The fourth [3,1]D level of four electrons on a many-valley donor of charge 6, by projecting the repulsion

In an isotropic effective-mass model, four electrons with spin and valley labels are bound to a fixed charge Z = 6. In the continuum and in effective hartree, H = Σᵢ(pᵢ²/2 − 6/rᵢ) + Σᵢ<ⱼ 1/rᵢⱼ. The sector [3,1]D has an orbital function of Young symmetry [3,1] (three electrons can share an orbital, but not four), L = 2 and even parity, with multiplets at E₁ ≤ E₂ ≤ …. Enclose E₄.

Bounds and ranges are rounded outwards (lower ends down, upper ends up), with levels without repulsion and the blocks' levels rounded down. The shares kept and each step's gap come from the printed numbers.

Without repulsion the orbitals lie at −18/n², and [3,1]D begins with 1s³3d at −56; 1s³4d at −55.125; 1s³5d at −54.72; 1s³6d at −54.5; 1s³7d at −54.368. So E₄ ≥ −54.5. As Z → ∞ the fourth level becomes 1s³6d. The hydrogenic Slater integrals of 1s³6d, in units of Z, are F⁰ = 5/8 for 1s²; F⁰ = 0.02776, G² = 2.212×10⁻⁴ for 1s6d.

For a projector P on pair functions, Cauchy–Schwarz gives 1/r₁₂ ≥ P(P r₁₂ P)⁻¹P (Bazley). With a single function this replaces ⟨1/r₁₂⟩ by 1/⟨r₁₂⟩. At Z = 6 the six pairs of 1s³6d [3,1]D are:
pair | number | ⟨1/r₁₂⟩ | ⟨r₁₂⟩ | share kept
1s² [2]S | 3 | F⁰ = 3.750 | 0.3646 | 73%
1s6d [1,1]D | 2 | F⁰ − G²/5 = 0.1663 | 8.505 | 71%
1s6d [2]D | 1 | F⁰ + G²/5 = 0.1668 | 8.505 | 70%
Summed over pairs, that keeps 8.58 of a repulsion of 11.7.

Let P cover all pairs from 1s, 3d–6d, so that an electron outside this set feels no repulsion. Lower all omitted orbitals of each l to the first of them, written for instance ≥7d (Fox). This comparison Hamiltonian splits into blocks. The inner block, with all four in the set, has 724 states, starting at −46.278, −46.056, −45.922 and −45.386. The others have infinitely degenerate levels. Here are the lowest few, one for each symmetry of the core, which is named by its largest component:
1s³ [3]S + ≥7d: −45.772 − 18/49 ≥ −46.140
1s² [2]S + ≥2p, ≥2p: −33.258 − 18/4 − 18/4 ≥ −42.258
The first undercuts −45.386, so E₄ ≥ −46.140.

Next we add hydrogenic shells or compact orbitals r^(l+j) exp(−12r), j = 0, 1, …, whose one-electron levels are also replaced by lower bounds. Compact (1,1) means one s and one p in all. At each step E₄ lies above the lesser of the two block columns, and below full CI in the same orbitals, all verified in interval arithmetic. Gaps are relative to 10.836, the best CI energy's rise above −54.5, and times leave out the integrals and the other moves.
step | added | states | inner block's fourth level | lowest other block | CI | gap | seconds | other moves tried, and their gaps
1 | 1s, 3d–6d | 724 | −45.386 | [3]S + ≥7d at −46.140 | −41.849 | 40% | 0.4 | –
2 | compact (1,1) | 1117 | −44.100 | [3]S + ≥7d at −44.849 | −42.145 | 25% | 0.3 | 7d–8d: 29%
3 | 7d–8d | 4295 | −44.604 | [3]S + ≥9d at −44.704 | −43.164 | 14% | 0.7 | compact (2,2,1): 17%
4 | compact (2,2,1) | 9939 | −44.076 | [3]S + ≥9d at −44.175 | −43.496 | 6.3% | 2.4 | 9d–10d: 13%
5 | compact (3,3,2,1) | 26212 | −43.898 | [3]S + ≥9d at −43.998 | −43.619 | 3.5% | 6.1 | 9d–10d: 5.5%
6 | compact (5,4,3,2) | 65544 | −43.830 | [3]S + ≥9d at −43.930 | −43.664 | 2.5% | 20 | 9d: 3.1%
Step 3 moves the limiting block's ≥7d to ≥9d, worth 18(1/49 − 1/81) = 0.145, and the bound, now set by [3]S + ≥9d, gains 0.145. The block [3]S + ≥9d still limits the last step. Further shells weren't added, within the limits set on the ladder. Thus −43.930 ≤ E₄ ≤ −43.664, from step 6.

These diagnostics are uncertified, and use unrounded values. The last CI state's repulsion of 9.98 comes mainly from the pair symmetries below. The fourth column is the share that the projection misses in each step's own CI state. The last is how far the fourth inner level, whichever state that then is, falls if this symmetry's repulsion is dropped.
symmetry | pairs | repulsion | missed at steps 1–6 | fall
[2]S | 3.00 | 9.66 | 27%, 6.6%, 6.6%, 2.9%, 2.0%, 1.6% | 10.3
[1,1]D | 2.00 | 0.208 | 25%, 25%, 0.78%, 0.77%, 0.73%, 0.68% | 0.231
[2]D | 1.00 | 0.105 | 25%, 25%, 0.81%, 0.86%, 0.77%, 0.71% | 0.102
In all 0.16 is missed, 98% of it in [2]S pairs, against a last gap of 0.266 that includes a drop of 0.100 to the block [3]S + ≥9d. Traces aside, the CI state (in brackets, the inner block's) has 2.997 (2.997) s, 0.003 (0.002) p and 1.000 (1.000) d electrons, and in unscreened orbitals it includes 50% (56%) 1s³8d, 20% (16%) 1s³6d, 19% (18%) 1s³7d and 3.6% (3.2%) 1s³3d.

The [3,1]D continuum starts at the lowest [3]S level of three electrons, which a separate calculation puts in [−43.56, −43.55]. So E₄ is bound by 0.10 to 0.38. Step 6's other eigenvalues put E₁ in [−44.214, −44.044], E₂ in [−43.992, −43.826] and E₃ in [−43.930, −43.724]. With the inner block's next level in place of its fourth, the best step gives only E₅ ≥ −43.930, which proves no gap above E₄.

Beyond first order, Δ = E₄ + (109/72)Z² − 1.95824Z lies in [−1.180, −0.913]. Projection and CI at other charges give:
Z = 4 (1s, 2p, 3d–10d + 14 compact): E₄ in [−17.452, −17.298], Δ in [−1.063, −0.908]
Z = 10 (1s, 3d–8d + 14 compact): E₄ in [−133.045, −132.723], Δ in [−1.239, −0.916]